Ising model on the tetragonal lattice of chains, with J₁, J₂, J₃, J₃′, J₅ and h

The infinite tetragonal lattice of chains consists of the integer points (x, y, z), with metric R² = 3x² + 3y² + z². Each site has a spin σ = ±1, and H = Σ J σᵢσⱼ − Σ h σᵢ, counting each pair once, with couplings labelled by symmetry class.

class | R² | example | pairs per site
1 | 1 | (0,0,0) to (0,0,1) | 1
2 | 3 | (0,0,0) to (1,0,0) | 2
3 | 4 | (0,0,0) to (1,0,1), Δz = ±1 | 4
3′ | 4 | (0,0,0) to (0,0,2), Δz = ±2 | 1
5 | 7 | (0,0,0) to (1,0,2), Δz = ±2 | 4

Bound the ground-state energy per site, E₀, for (J₁, J₂, J₃, J₃′, J₅, h) = (6, −1, 1, 1, 1, 4), (5, −4, −1, 4, 5, 6), (5, 2, 1, 1, −1, 15), (8, 4, 1, 3, 2, 38), (20, 14, 10, 21, 5, 172) and (4, 1, −1, 1, 1, 3).

With spatial averages M = ⟨σ⟩ and C = ⟨σᵢσⱼ⟩, the energy per site is E = J₁C₁ + 2J₂C₂ + 4J₃C₃ + J₃′C₃′ + 4J₅C₅ − hM. An inequality that holds in every state of a small cluster can be averaged over all the cluster's symmetry images. That makes it a linear constraint on these moments in any configuration, periodic or not. Below, a, b, c, … are the values on a cluster's sites, in order, and brackets give the classes of their pairs. Each step adds a constraint that the last optimum violates, and minimizes E again. The steps were picked from a wider search, with the final certificate known.

For (6, −1, 1, 1, 1, 4), E = −4M + 6C₁ − 2C₂ + 4C₃ + C₃′ + 4C₅. Term by term, E ≥ −21 at the moments (M, C₁, C₂, C₃, C₃′, C₅) = (1, −1, 1, −1, −1, −1).
On the pair a (0,0,0), b (1,0,2) [in class 5], L₁ = ⟨(1−a)(1−b)⟩ = 1 − 2M + C₅ ≥ 0. It was −2 at the last optimum; now linear programming gives E ≥ −17 at (0, −1, 1, −1, −1, −1).
On the triangle a (0,0,0), b (0,0,1), c (1,0,2) [ab in class 1; bc in 3; ac in 5], ⟨(a+b+c)²⟩ = 3 + 2C₁ + 2C₃ + 2C₅ ≥ 1, as the sum is odd, so L₂ = 1 + C₁ + C₃ + C₅ ≥ 0. It was −2; now E ≥ −13 at (1, −1, 1, −1, −1, 1).
On (0,0,0), (0,0,1) [in class 1], L₃ = ⟨(1−a)(1−b)⟩ = 1 − 2M + C₁ ≥ 0. It was −2; now E ≥ −9 at (1/2, 0, 1, −1, −1, 0).
On (0,0,0), (1,0,0), (0,0,2) [ab in 2; ac in 3′; bc in 5], (a−b+c)² ≥ 1 gives L₄ = 1 − C₂ + C₃′ − C₅ ≥ 0. It was −1, but (0, −1, 1, 1, −1, −1) still reaches −9.
On (0,0,0), (1,0,0), (0,0,1) [ac in 1; ab in 2; bc in 3], (a−b+c)² ≥ 1 gives L₅ = 1 + C₁ − C₂ − C₃ ≥ 0. It was −2; now E ≥ −25/3 at (1/3, −1/3, 1, −1/3, −1/3, −1/3).
The certificate is E + 25/3 = (2/3)L₁ + (13/3)L₂ + (4/3)L₃ + L₄ + (1/3)L₅ + (2/3)(1 − C₂), in which no term is negative. From above, a search of periodic cells suggests σ = −1 only where z ≡ 0 mod 3 (3-site cell). Per cell 2 of 3, 0 of 6, 8 of 12, 2 of 3 and 8 of 12 pairs are antiparallel, which matches the optimum, so E₀ = −25/3.
Relative to the ordering energy (a uniformly random configuration’s energy minus this one’s), 25/3, the gap went 152%, 104%, 56%, 8.0%, 8.0%, 0, and dropping one constraint reopens it to 8.0% (L₁), 104% (L₂), 32% (L₃), 8.0% (L₄) or 8.0% (L₅). For general couplings the multipliers are (4J₃′ + 16J₅ + h − 2J₁ − 8J₃)/6 on L₁, (2J₁ + 8J₃ + 2J₃′ + 8J₅ − h)/6 on L₂, (J₁ + 4J₃ − 2J₃′ − 8J₅ + h)/3 on L₃, J₃′ on L₄, (2J₁ − 16J₃ + 2J₃′ + 8J₅ − h)/6 on L₅ and (16J₃ + h − 2J₁ − 12J₂ − 8J₃′ − 8J₅)/6 on (1 − C₂). Varying h alone, the proof holds for 0 ≤ h ≤ 6.

For (5, −4, −1, 4, 5, 6), E = −6M + 5C₁ − 8C₂ − 4C₃ + 4C₃′ + 20C₅. With L₁ to L₅, E ≥ −32 at (0, 0, 1, 0, −1, −1).
The certificate is E + 32 = 3L₁ + (1/2)L₂ + (9/2)L₅ + (7/2)(1 − C₂) + 4(1 + C₃′) + (33/2)(1 + C₅). Take σ = −1 only where z ≡ 0, 1 mod 4 (4-site cell). Per cell 2 of 4, 0 of 8, 8 of 16, 4 of 4 and 16 of 16 pairs are antiparallel, which matches the optimum, so E₀ = −32.
Relative to the ordering energy, 32, dropping one constraint reopens the gap to 16% (L₁), 3.1% (L₂) or 28% (L₅). The simpler choice of σ = −1 only where z ≡ 0 mod 3 (3-site cell) has moments (1/3, −1/3, 1, −1/3, −1/3, −1/3), so the certificate's nonzero terms are 1 + C₃′ = 2/3 and 1 + C₅ = 2/3, and it lies 4·(2/3) + (33/2)·(2/3) = 41/3 above the lower bound.

For (5, 2, 1, 1, −1, 15), E = −15M + 5C₁ + 4C₂ + 4C₃ + C₃′ − 4C₅. With L₁ to L₅, E ≥ −23 at (1, 1, −1, −1, −1, 1).
On (0,0,0), (1,0,1) [in class 3], L₆ = ⟨(1−a)(1−b)⟩ = 1 − 2M + C₃ ≥ 0. It was −2; now E ≥ −18 at (0, −1, −1, −1, −1, 1).
On (0,0,0), (0,0,1), (0,0,2) [ab, bc in 1; ac in 3′], (a+b+c)² ≥ 1 gives L₇ = 1 + 2C₁ + C₃′ ≥ 0. It was −2; now E ≥ −33/2 at (1/2, 0, −1, 0, −1, 1).
On (0,0,0), (1,0,0) [in class 2], L₈ = ⟨(1−a)(1−b)⟩ = 1 − 2M + C₂ ≥ 0. It was −1; now E ≥ −16 at (0, −1, −1, −1, 1, 1).
On the sites of L₄, (a+b−c)² ≥ 1 gives L₉ = 1 + C₂ − C₃′ − C₅ ≥ 0. It was −2; now E ≥ −41/3 at (1/3, −1/3, −1/3, −1/3, −1/3, 1).
On the rectangle a (0,0,0), b (1,0,0), c (0,0,1), d (1,0,1) [ac, bd in 1; ab, cd in 2; ad, bc in 3], ⟨(a+b+c+d−1)²⟩ = 5 − 8M + 4C₁ + 4C₂ + 4C₃ ≥ 1, so L₁₀ = 1 − 2M + C₁ + C₂ + C₃ ≥ 0. It was −2/3; now E ≥ −23/2 at (1/2, 0, 0, 0, 0, 1).
The certificate is E + 23/2 = (7/4)L₃ + L₄ + (3/4)L₆ + (7/4)L₈ + (13/4)L₁₀ + 3(1 − C₅). Take σ = −1 only where 2x + 2y + z ≡ 0 mod 4 (4-site cell). Per cell 2 of 4, 4 of 8, 8 of 16, 2 of 4 and 0 of 16 pairs are antiparallel, which matches the optimum, so E₀ = −23/2.
Relative to the ordering energy, 23/2, the gap went 100%, 57%, 43%, 39%, 19%, 0, and dropping one constraint reopens it to 10% (L₃), 8.7% (L₄), 13% (L₆), 30% (L₈) or 19% (L₁₀). As C₃ = −(1/2)L₃ + (1/2)L₆ − (1/2)L₈ + (1/2)L₁₀, any configuration within ε of E₀ has −(2/7)ε ≤ C₃ ≤ (2/3)ε.

For (8, 4, 1, 3, 2, 38), E = −38M + 8C₁ + 8C₂ + 4C₃ + 3C₃′ + 8C₅. With L₁ to L₁₀, E ≥ −22 at (1/2, 0, 0, 0, −1, 0).
On (0,0,0), (0,0,2) [in class 3′], L₁₁ = ⟨(1−a)(1−b)⟩ = 1 − 2M + C₃′ ≥ 0. It was −1; now E ≥ −61/3 at (1/3, −1/3, −1/3, 1/3, −1/3, −1/3).
On the rectangle a (0,0,0), b (1,0,0), c (0,0,2), d (1,0,2) [ab, cd in 2; ac, bd in 3′; ad, bc in 5], ⟨(a+b+c+d−1)²⟩ = 5 − 8M + 4C₂ + 4C₃′ + 4C₅ ≥ 1, so L₁₂ = 1 − 2M + C₂ + C₃′ + C₅ ≥ 0. It was −2/3; now E ≥ −19 at (1/2, 0, 0, 0, 0, 0).
On a (0,0,0), b (1,0,0), c (0,0,1), d (0,0,2), e (1,0,2) [ac, cd in 1; ab, de in 2; bc, ce in 3; ad, be in 3′; ae, bd in 5], ⟨(a+b+c+d+e−2)²⟩ = 9 − 20M + 4C₁ + 4C₂ + 4C₃ + 4C₃′ + 4C₅ ≥ 1, so L₁₃ = 2 − 5M + C₁ + C₂ + C₃ + C₃′ + C₅ ≥ 0. It was −1/2; now E ≥ −55/3 at (1/3, −1/3, −1/3, 1/3, 1/3, −1/3).
The certificate is E + 55/3 = 5L₁ + 4L₃ + (7/3)L₈ + (8/3)L₁₀ + (5/3)L₁₂ + (4/3)L₁₃. Take σ = −1 only where 3x + 3y + z ≡ 0, 2 mod 6 (6-site cell). Per cell 4 of 6, 8 of 12, 8 of 24, 2 of 6 and 16 of 24 pairs are antiparallel, which matches the optimum, so E₀ = −55/3.
Relative to the ordering energy, 55/3, the gap went 20%, 11%, 3.6%, 0, and dropping one constraint reopens it to 25% (L₁), 7.3% (L₃), 6.4% (L₈), 5.8% (L₁₀), 3.6% (L₁₂) or 3.6% (L₁₃). For general couplings the multipliers are 4J₅ − J₃′ on L₁, J₁ − 4J₃ on L₃, (2J₂ + h − 2J₁ − 4J₃ − J₃′ − 8J₅)/3 on L₈, (2J₁ + 4J₂ + 4J₃ − 2J₃′ + 8J₅ − h)/3 on L₁₀, (2J₁ + 4J₂ − 8J₃ + J₃′ + 8J₅ − h)/3 on L₁₂ and (8J₃ + 2J₃′ + h − 2J₁ − 4J₂ − 8J₅)/3 on L₁₃. Varying h alone, the proof holds for 34 ≤ h ≤ 43. Below 34 the structure is beaten by σ = −1 only where x + y + z ≡ 0 mod 2 (2-site cell), with moments (0, −1, −1, 1, 1, −1).

For (20, 14, 10, 21, 5, 172), E = −172M + 20C₁ + 28C₂ + 40C₃ + 21C₃′ + 20C₅. With L₁ to L₁₃, E ≥ −387/5 at (3/5, 1/5, 1/5, 1/5, 1/5, 1/5).
On a (0,0,0), b (1,0,0), c (0,0,1), d (1,0,1), e (0,0,2), f (1,0,2) [ac, bd, ce, df in 1; ab, cd, ef in 2; ad, bc, cf, de in 3; ae, bf in 3′; af, be in 5], ⟨(a+b+c+d+e+f−3)²⟩ = 15 − 36M + 8C₁ + 6C₂ + 8C₃ + 4C₃′ + 4C₅ ≥ 1, so L₁₄ = 7 − 18M + 4C₁ + 3C₂ + 4C₃ + 2C₃′ + 2C₅ ≥ 0. It was −4/5; now E ≥ −76 at (1/2, 1/2, 0, 0, 0, 0).
The certificate is E + 76 = (7/2)L₁ + 20L₆ + (13/2)L₈ + (9/2)L₁₁ + (13/2)L₁₂ + 5L₁₄. Take σ = −1 only where 4x + 4y + z ≡ 0, 1 mod 8 (8-site cell). Per cell 2 of 8, 8 of 16, 16 of 32, 4 of 8 and 16 of 32 pairs are antiparallel, which matches the optimum, so E₀ = −76.
Relative to the ordering energy, 76, the gap went 1.8%, 0, and dropping one constraint reopens it to 9.2% (L₁), 15% (L₆), 5.7% (L₈), 3.9% (L₁₁) or 1.8% (L₁₄). Dropping just L₁₂ costs nothing. As C₅ = (1/2)L₁ − (1/2)L₈ − (1/2)L₁₁ + (1/2)L₁₂, any configuration within ε of E₀ has −(1/9)ε ≤ C₅ ≤ (1/7)ε.

For (4, 1, −1, 1, 1, 3), E = −3M + 4C₁ + 2C₂ − 4C₃ + C₃′ + 4C₅. With L₁ to L₁₄, E ≥ −13 at (0, −1, −1, 1, 1, −1).
The certificate is E + 13 = (3/2)L₁₂ + 4(1 + C₁) + (1/2)(1 + C₂) + 4(1 − C₃) + (1/2)(1 − C₃′) + (5/2)(1 + C₅). Take σ = −1 only where x + y + z ≡ 0 mod 2 (2-site cell). Per cell 2 of 2, 4 of 4, 0 of 8, 0 of 2 and 8 of 8 pairs are antiparallel, which matches the optimum, so E₀ = −13.
For general couplings the multipliers are h/2 on L₁₂, J₁ on (1 + C₁), (4J₂ − h)/2 on (1 + C₂), −4J₃ on (1 − C₃), (h − 2J₃′)/2 on (1 − C₃′) and (8J₅ − h)/2 on (1 + C₅). Varying J₃′ alone, the proof holds for J₃′ ≤ 3/2.

The searches whose results were kept took 0.9 s.